Pairing of 34 active spin-½ atoms in shells of a 2:1 oblate trap: quasi-spin bounds

Above two frozen levels, the model keeps five levels at ε = 0, 1, 2, 3, 4 (in model units), with room for 4, 6, 9, 12, 16 time-reversed pairs. Of the 34 spin-½ atoms, one in level 1 and one in level 3 stay unpaired (seniority 2), and their fixed energy 2 is left out. With p_j pairs in level j, and S₊ = Σ S_j₊ creating a pair in any state,
H = 2 p₂ + 4 p₃ + 6 p₄ + 8 p₅ − G S₊S₋, G = 0.04.
Bound the lowest energy E in this sector.

Bounds are rounded outwards (lower ones down, upper ones up), and the terms that go into them to the safe side. Gaps come from the printed numbers, unless stated otherwise.

Blocking leaves Ω = 3, 6, 8, 12, 16 places for 16 pairs. The levels are quasi-spins 3/2, 3, 4, 6, 8, with S_j₊S_j₋ = p_j(Ω_j − p_j + 1). The Fermi sea p = (3, 6, 7, 0, 0) gives E ≤ 40 − 0.04·(3·1 + 6·1 + 7·2) = 39.08. The total quasi-spin is ≤ 45/2, so its Casimir gives S₊S₋ ≤ 16·30 = 480 and E ≥ 40 − 0.04·480 = 20.8. The state φ that attains 480 fills each level to 16/45, and has energy (16/45)·244 − 19.2 ≤ 67.556.

Schur complement. The state φ draws 16 of 45 places without replacement, so its energy variance is (16·29/44)·[1608/45 − (244/45)²] ≤ 66.7827. Orthogonal to φ the quasi-spin is ≤ 43/2, so S₊S₋ ≤ 15·29 and H ≥ 40 − 0.04·435 = 22.6. With φ's energy rounded down, the lower root of (67.5555 − E)(22.6 − E) = 66.7827 gives E ≥ 21.160.

Cauchy–Schwarz. Here the hole ordering S₊S₋ = S₋S₊ − 13 does better. With weights w = 0.024, 0.082, 0.259, 0.343, 0.292 of sum 1, S₋S₊ ≤ Σ S_j₋S_j₊/w_j, so H ≥ Σ f_j(p_j) + 0.52 with convex f_j:
f₁ = −(0.04/0.024)(p + 1)(3 − p), increments −1.667, 1.667, 5.000
f₂ = 2 p − (0.04/0.082)(p + 1)(6 − p), increments 0.049, 1.024, 2.000, 2.976, 3.951, 4.927
f₃ = 4 p − (0.04/0.259)(p + 1)(8 − p), increments 3.073, 3.382, 3.691, 4.000, 4.309, 4.618, 4.927, 5.236
f₄ = 6 p − (0.04/0.343)(p + 1)(12 − p), increments 4.834, 5.067, 5.300, 5.534, …, 7.399
f₅ = 8 p − (0.04/0.292)(p + 1)(16 − p), increments 6.082, 6.356, 6.630, 6.904, …, 10.192
The 16 smallest increments end at 4.927 (next: 5.000) and give p = (2, 6, 7, 1, 0), so E ≥ −5 + 12 + 26.7644 + 3.4344 − 2.1918 + 0.52 ≥ 35.527.

Barta. No off-diagonal element of H is positive, so E is at least the least local energy Hψ/ψ of any ψ > 0. With the amplitude Π x_j^p_j on each placement of the 16 pairs, Hψ/ψ = Σ 2ε_j p_j − G[16 + (Σ p_j/x_j)(Σ (Ω_j − p_j) x_j)]. For x = 1, 0.885, 0.688, 0.16, 0.11, the five lowest of the 2,107 fillings p and the highest are
(0, 0, 0, 0, 16): 128 − 0.04·(16 + 145.4546·15.734) ≥ 35.816
(3, 6, 7, 0, 0): 40 − 0.04·(16 + 19.9541·4.368) ≥ 35.873
(0, 0, 0, 1, 15): 126 − 0.04·(16 + 142.6137·15.684) ≥ 35.889
(3, 0, 0, 12, 1): 80 − 0.04·(16 + 87.091·12.464) ≥ 35.939
(0, 0, 0, 12, 4): 104 − 0.04·(16 + 111.3637·15.134) ≥ 35.944
(0, 0, 8, 0, 8): 96 − 0.04·(16 + 84.3552·11.11) ≥ 57.872
So E ≥ 35.816.

Pair vibrations (RPA). Close the lowest three levels, with 17 pairs and energy 44. Let b = S_j₋/√Ω_j above and S_j₊/√Ω_j below. Then b†b is at most the number of excitations and [b, b†] ≤ 1, so Bogoliubov's sum of squares for true bosons, if stable, still bounds H from below. Give the bosons the coupling 0.036, and bound the other 0.004 of G by the Casimir. The modes solve
3/z + 6/(z − 2) + 8/(z − 4) + 12/(6 − z) + 16/(8 − z) = 1/0.036.
At z = 4.7973 the left side is at most 0.6254 + 2.1450 + 10.0339 + 9.9776 + 4.9958 < 1/0.036, so this chemical potential is stable, and the roots below that are ≤ 0.1037, 2.2399 and 4.7973. Their shifts from the closed levels give the zero-point energy, and the missing pair counts at the chemical potential, so E ≥ 44 − 4.7973 − (0.1037 − 0) − (2.2399 − 2) − (4.7973 − 4) − 0.004·480 ≥ 36.141.

The projected BCS state (S₁₊ + 0.58 S₂₊ + 0.17 S₃₊ + 0.019 S₄₊ + 0.0092 S₅₊)¹⁶|blocked⟩/16! has a squared norm of about 4.04×10⁻¹³, the t¹⁶ coefficient of (1 + t)³ (1 + 0.3364 t)⁶ (1 + 0.0289 t)⁸ (1 + 0.000361 t)¹² (1 + 0.00008464 t)¹⁶. It has ⟨p⟩ ≈ 2.98, 5.90, 6.54, 0.438, 0.140 and, from unrounded values, Σ 2ε_j⟨p_j⟩ ≤ 41.71432 and ⟨S₊S₋⟩ ≥ 83.89037, so E ≤ 41.71432 − 0.04·83.89037 ≤ 38.3588. Barta's least and greatest local energies Hψ/ψ for a converged ψ > 0 (2,107 components, 70 ms) give 38.3065 ≤ E ≤ 38.3066, with ⟨p⟩ ≈ 2.98, 5.89, 6.53, 0.452, 0.144. That upper bound is a gain of 0.7734 on the sea, of which this projected state misses 6.7%.

The column G = 0.04 gives the gap from each lower bound above to 38.3066, as a share of that gain. The other two use their own gains, and retuned, unrounded bounds.
method | G = 0.01 | G = 0.04 | G = 0.16 | time
Casimir | 18325% | 2264% | 104% | <1 ms
Schur | 22154% | 2217% | 88% | <1 ms
Cauchy–Schwarz | 1797% | 359% | 33% | 90 ms
Barta | 858% | 322% | 10% | 70 ms
bosons | 92% | 280% | 61% | 80 ms